Exactly solvable pieces for the spin-1/2 Heisenberg model on a 1/6-depleted triangular lattice, J = (1/3, 1, 3/4)

Spins 1/2 sit on an infinite triangular lattice with 1/6 of its sites removed. Its 2D cell has ten sites (A, B1 to B6, C1 to C3), and C2(1,−1) is C2 shifted by (1,−1) cells. Each cell's 24 bonds form three symmetry classes:
class 1, J₁ = 1/3: A–B1, A–B2, A–B3, A–B4, A–B5, A–B6 (making six-arm stars)
class 2, J₂ = 1: B1–B3, B1–B5, B2–B4, B2–B5, B3–B6, B4–B6 (making hexagons)
class 3, J₃ = 3/4: B1–C1, B1–C2, B2–C2(1,−1), B2–C3(0,−1), B3–C2, B3–C3, B4–C1(1,0), B4–C2(1,−1), B5–C1, B5–C3(0,−1), B6–C1(1,0), B6–C3 (making a connected net)
H = Σ J Sᵢ·Sⱼ counts each bond once, with ħ = 1. Bound the ground-state energy per site, e.

Decimal bounds are rounded outwards (lower ones down, upper ones up). Gaps and percentages come from the printed numbers.

Let cₖ be the mean of ⟨S·S⟩ over class k. The classes have 3/5, 3/5 and 6/5 bonds per site, so e = (1/5)c₁ + (3/5)c₂ + (9/10)c₃. An operator inequality on a small piece, averaged over its symmetry copies, constrains c₁, c₂ and c₃ in any state. Minimizing e under such constraints gives a lower bound. A piece's sites are numbered as listed, and a sum of spins shares its letter with its quantum number.

Single bonds allow −3/4 ≤ c₁, c₂, c₃ ≤ 1/4, so e ≥ −51/40, with the optimum c = (−3/4, −3/4, −3/4).

Stars.
(a) On the four-arm star {C1, B1, B5, B4(−1,0), B6(−1,0)}, K = S₂+S₃+S₄+S₅ and T = S₁+K give S₁·K = (1/2)T(T+1) − (1/2)K(K+1) − 3/8, with minimum −3/2 at (K, T) = (2, 3/2) (next −1 at (1, 1/2), then 0 at (0, 1/2)). Its four bonds of class 3 give 4c₃ ≥ −3/2, which the last optimum's −3 violates.
(b) The four-arm star {B1, B3, B5, C1, C2} has the levels of (a). Its bonds 1–2, 1–3 (class 2) and 1–4, 1–5 (class 3) give 2c₂ + 2c₃ ≥ −3/2, which the last optimum's −3 violates.
(c) On the five-arm star {B1, A, B3, B5, C1, C2}, K = S₂+…+S₆ and T = S₁+K give S₁·K = (1/2)T(T+1) − (1/2)K(K+1) − 3/8, with minimum −7/4 at (K, T) = (5/2, 2) (next −5/4 at (3/2, 1), then −3/4 at (1/2, 0)). Its bonds 1–2 (class 1), 1–3, 1–4 (class 2) and 1–5, 1–6 (class 3) give c₁ + 2c₂ + 2c₃ ≥ −7/4, which the last optimum's −15/4 violates.
By (a), (b) and (c), e = (3/40)(4c₃) + (1/10)(2c₂ + 2c₃) + (1/5)(c₁ + 2c₂ + 2c₃) ≥ −9/80 − 3/20 − 7/20 = −49/80, now at c = (−1/4, −3/8, −3/8).

Simplices.
(d) On the triangle {A, B1, B3}, T = S₁+S₂+S₃ gives S₁·S₂ + S₁·S₃ + S₂·S₃ = (1/2)T(T+1) − 9/8, with minimum −3/4 at T = 1/2 (next 3/4 at 3/2). Its bonds 1–2, 1–3 (class 1) and 2–3 (class 2) give 2c₁ + c₂ ≥ −3/4, which the last optimum's −7/8 violates.
(e) The triangle {B1, B5, C1} has the levels of (d). Its bonds 1–2 (class 2) and 1–3, 2–3 (class 3) give c₂ + 2c₃ ≥ −3/4, which the last optimum's −9/8 violates.
The new optimum also rests on a piece of an earlier kind.
(f) On the two-arm star {B1, B3, B5}, K = S₂+S₃ and T = S₁+K give S₁·K = (1/2)T(T+1) − (1/2)K(K+1) − 3/8, with minimum −1 at (K, T) = (1, 1/2) (next 0 at (0, 1/2), then 1/2 at (1, 3/2)). Its two bonds of class 2 give 2c₂ ≥ −1, which the last optimum's −3/4 satisfies.
By (f), (d) and (e), e = (1/40)(2c₂) + (1/10)(2c₁ + c₂) + (9/20)(c₂ + 2c₃) ≥ −1/40 − 3/40 − 27/80 = −7/16, now at c = (−1/8, −1/2, −1/8).

Complete multipartite pieces gain nothing, as c = (−1/8, −1/2, −1/8) still satisfies both inequalities kept for these pieces: 2c₁ + 2c₂ ≥ −2, from equal weights on the square {A, B1, B3, B5} (opposite corners first); and 2c₁ + 2c₃ ≥ −2, from equal weights on the square {A, C1, B1, B5} (opposite corners first).

Pieces with weighted inner bonds.
(g) On the bow tie {B1, B3, C2, B5, C1}, K = S₂+S₃, L = S₄+S₅, M = K+L and T = S₁+M give 2S₁·M + S₄·S₅ + S₂·S₃ = T(T+1) − M(M+1) + (1/2)L(L+1) + (1/2)K(K+1) − 9/4, with minimum −5/2 at (K, L, M, T) = (0, 1, 1, 1/2) and (1, 1, 2, 3/2) (next −3/2 at (0, 0, 0, 1/2) and (1, 1, 1, 1/2)), up to swapping like groups of sites. Its bonds 1–2, 1–4 (class 2) and 1–3, 1–5, 2–3, 4–5 (class 3), counted with their weights, give 4c₂ + 6c₃ ≥ −5/2, which the last optimum's −11/4 violates.
(h) On the three-triangle windmill {A, B1, B5, B2, B4, B3, B6}, K = S₂+S₃, L = S₄+S₅, M = S₆+S₇, N = K+L+M and T = S₁+N give 2S₁·N + S₆·S₇ + S₄·S₅ + S₂·S₃ = T(T+1) − N(N+1) + (1/2)M(M+1) + (1/2)L(L+1) + (1/2)K(K+1) − 3, with minimum −13/4 at (K, L, M, N, T) = (0, 0, 1, 1, 1/2), (0, 1, 1, 2, 3/2) and (1, 1, 1, 3, 5/2) (next −9/4), up to swapping like groups of sites. Its bonds 1–2, 1–3, 1–4, 1–5, 1–6, 1–7 (class 1) and 2–3, 4–5, 6–7 (class 2), counted with their weights, give 12c₁ + 3c₂ ≥ −13/4, which the last optimum's −3 satisfies.
By (e), (g) and (h), e = (3/20)(c₂ + 2c₃) + (1/10)(4c₂ + 6c₃) + (1/60)(12c₁ + 3c₂) ≥ −9/80 − 1/4 − 13/240 = −5/12, now at c = (−5/24, −1/4, −1/4).

Trial states give upper bounds.
Point the spins in a plane, with A at 0°, B1 at 120°, B2 at 120°, B3 at 240°, B4 at 240°, B5 at 240°, B6 at 120°, C1 at 0°, C2 at 0°, C3 at 0° in every cell. Then c₁ = (1/4)cos 120°, c₂ = (1/4)cos 120° and c₃ = (1/4)cos 120°, so e ≤ −17/80 = −0.2125.
Or isolate the braced square {A, B2, B4, B5} and the bonds {B1, C1}, {B3, C2} and {B6, C3}, repeated in every cell. Rotation-averaged ground states make all other bonds vanish. On {A, B2, B4, B5}, K = S₃+S₄, L = S₂+K and T = S₁+L give (1/3)S₁·L + S₂·K = (1/6)T(T+1) + (1/3)L(L+1) − (1/2)K(K+1) − 1/2, with minimum −5/4 at (K, L, T) = (1, 1/2, 0). So e ≤ (−5/4 − 3 × 9/16)/10 = −47/160 = −0.29375.

Each row keeps the pieces above it, except in the last column. Gaps run from the exact fractions above to the −47/160 of the product of pieces, relative to its magnitude.
pieces added | inequalities kept for these pieces (the strongest for each left side) | e ≥ | gap | e ≥ from these and single bonds
single bonds | 6 | −1.2750 | 334% | −1.2750
stars | 14 | −0.6125 | 109% | −0.6125
simplices | 2 | −0.4375 | 49% | −0.4500
complete multipartite pieces | 2 | −0.4375 | 49% | −1.1750
pieces with weighted inner bonds | 51 | −0.4167 | 42% | −0.4167
The last column also rests on:
  2c₂ + 4c₃ ≥ −3/2, from weights 1 (1–2, 1–3, 1–4, 1–5, 2–3, 4–5) on the bow tie {B1, B3, C2, B5, C1}
  for simplices, e = (1/20)c₂ + (1/10)(2c₁ + c₂) + (9/20)(c₂ + 2c₃) ≥ −3/80 − 3/40 − 27/80 = −9/20
  for complete multipartite pieces, e = (2/5)c₂ + (9/10)c₃ + (1/10)(2c₁ + 2c₂) ≥ −3/10 − 27/40 − 1/5 = −47/40
  for pieces with weighted inner bonds, e = (3/40)(2c₂ + 4c₃) + (1/10)(4c₂ + 6c₃) + (1/60)(12c₁ + 3c₂) ≥ −9/80 − 1/4 − 13/240 = −5/12
Of the inequalities kept in all rows together, 58 aren't printed above, as no bound in the table needs them.

So −0.4167 ≤ e ≤ −0.2937. The product of pieces, with c = (−1/8, −1/6, −3/16), leaves slack 5/24 in (e), 17/24 in (g) and 5/4 in (h). Multiplied by 3/20, 1/10 and 1/60, that is 25%, 58% and 17% of the gap of 59/480. With e ≤ −47/160, single bonds and the lettered inequalities force c₁ ≥ −0.316; −0.500 ≤ c₂ ≤ 0.179; −0.375 ≤ c₃ ≤ 0.035.